Three proposed lower bounds for masses 1, 1 and 4 and charges −1, −1/2 and 8

In the 3D continuum (ħ = 1), three particles with masses 1, 1 and 4 and charges −1, −1/2 and 8 have
H = p₁²/2 + p₂²/2 + p₃²/8 + 1/(2r₁₂) − 8/r₁₃ − 4/r₂₃.
E is the bottom of the spectrum at zero total momentum, with no exchange symmetry imposed.
Test these claims.
(a) With reduced masses 0.8 and 0.8, the cross term p₁·p₂ vanishes for s orbitals and the repulsion is positive, so E ≥ −25.6 − 6.4.
(b) Particle 1 has at least −25.6, and screens particle 2's attraction from 4 to 7/2, so E ≥ −25.6 − 0.8·(7/2)²/2.
(c) With reduced masses the bare state is exp(−6.4r₁₃ − 3.2r₂₃), where ⟨r₁₂⟩ ≤ 0.5354. Bazley's projection gives E ≥ −32 + min((1/2)/0.5354, 4.8).

Final and intermediate bounds are rounded outwards (lower ones down, upper ones up) unless marked otherwise, with their coefficients rounded in the safe direction and the masses around a fixed centre up. The gap comes from the printed bounds.

1. A trial state. Any state's mean energy bounds E from above. Put r₁₂ = x + y, r₁₃ = x + z, r₂₃ = y + z, with volume r₁₂r₁₃r₂₃ dx dy dz. For the weight exp(−αx − βy − γz), let Π = αβγ. In units of 1/Π³, the overlap (the integral of 1) is 2(α + β + γ)(αβ + αγ + βγ) − 4Π, and the integral of 1/r₁₂ is 2α²β² + (α + β + γ)Π. By parts, ψ = e^(−F) has ⟨p²⟩ = ⟨∇²F⟩/2. Take ψ = exp(−r₁₂/2 − 7r₁₃ − 3r₂₃).
ψ² has (α, β, γ) = (15, 7, 20), Π = 2100 and overlap 2·42·545 − 4·2100 = 37380. 1/r₁₂ gives 2·105² + 88200 = 110250, 1/r₁₃ gives 2·300² + 88200 = 268200 and 1/r₂₃ gives 2·140² + 88200 = 127400.
Then p₁² gives (1/2)·110250 + 7·268200 = 1932525, p₂² gives (1/2)·110250 + 3·127400 = 437325 and p₃² gives 7·268200 + 3·127400 = 2259600. The kinetic energy is (1/2)·1932525 + (1/2)·437325 + (1/8)·2259600 = 1467375 and the net attraction is −(1/2)·110250 + 8·268200 + 4·127400 = 2600075.
Multiplying the exponents by λ gives ⟨H⟩ ≤ 39.2557λ² − 69.5579λ. At λ ≈ 0.8860, E ≤ −69.5579²/(4·39.2557) ≤ −30.812.

2. A bound that holds. Since p₃² = (p₁ + p₂)² = 0.4p₁² − 2p₂²/3 + (5/3)(0.6p₁ + p₂)², the kinetic energy is at least that of masses 0.910 and 1.2 around a fixed centre. Without 1/(2r₁₂) the ground state is exp(−7.28r₁₃ − 4.8r₂₃), at −29.12 − 9.6 = −38.72, and the next level is 7.2 higher. The bare ground state has ⟨r₁₂⟩ = 3/14.56 + 3/9.6 − (3·7.28² + 7·7.28·4.8 + 3·4.8²)/(2·12.08³) ≤ 0.3845, so by Cauchy–Schwarz 1/(2r₁₂) is at least (1/2)/0.3845 times its projector. That lifts this one state and leaves the next level where it is.
E ≥ −38.72 + min((1/2)/0.3845, 7.2) ≥ −37.420.

3. The claims.
(a) comes to −32, which the bounds here don't decide. The argument fails. The term (1/4)p₁·p₂ takes both signs, and a correlated state can make it negative.
(b) comes to −30.5, and is false: the trial state lies at least 0.312 below it. By Newton's theorem 1/(2r₂₃) is the most that a spherical cloud can repel, so this is an upper bound.
(c) comes to about −31.066, which the bounds here don't decide. The argument fails. That state isn't an eigenfunction without repulsion. The term (1/4)p₁·p₂ takes both signs, and a correlated state can make it negative.

Result: −37.420 ≤ E ≤ −30.812. The gap is 21.4% of the trial state's total binding, 30.812.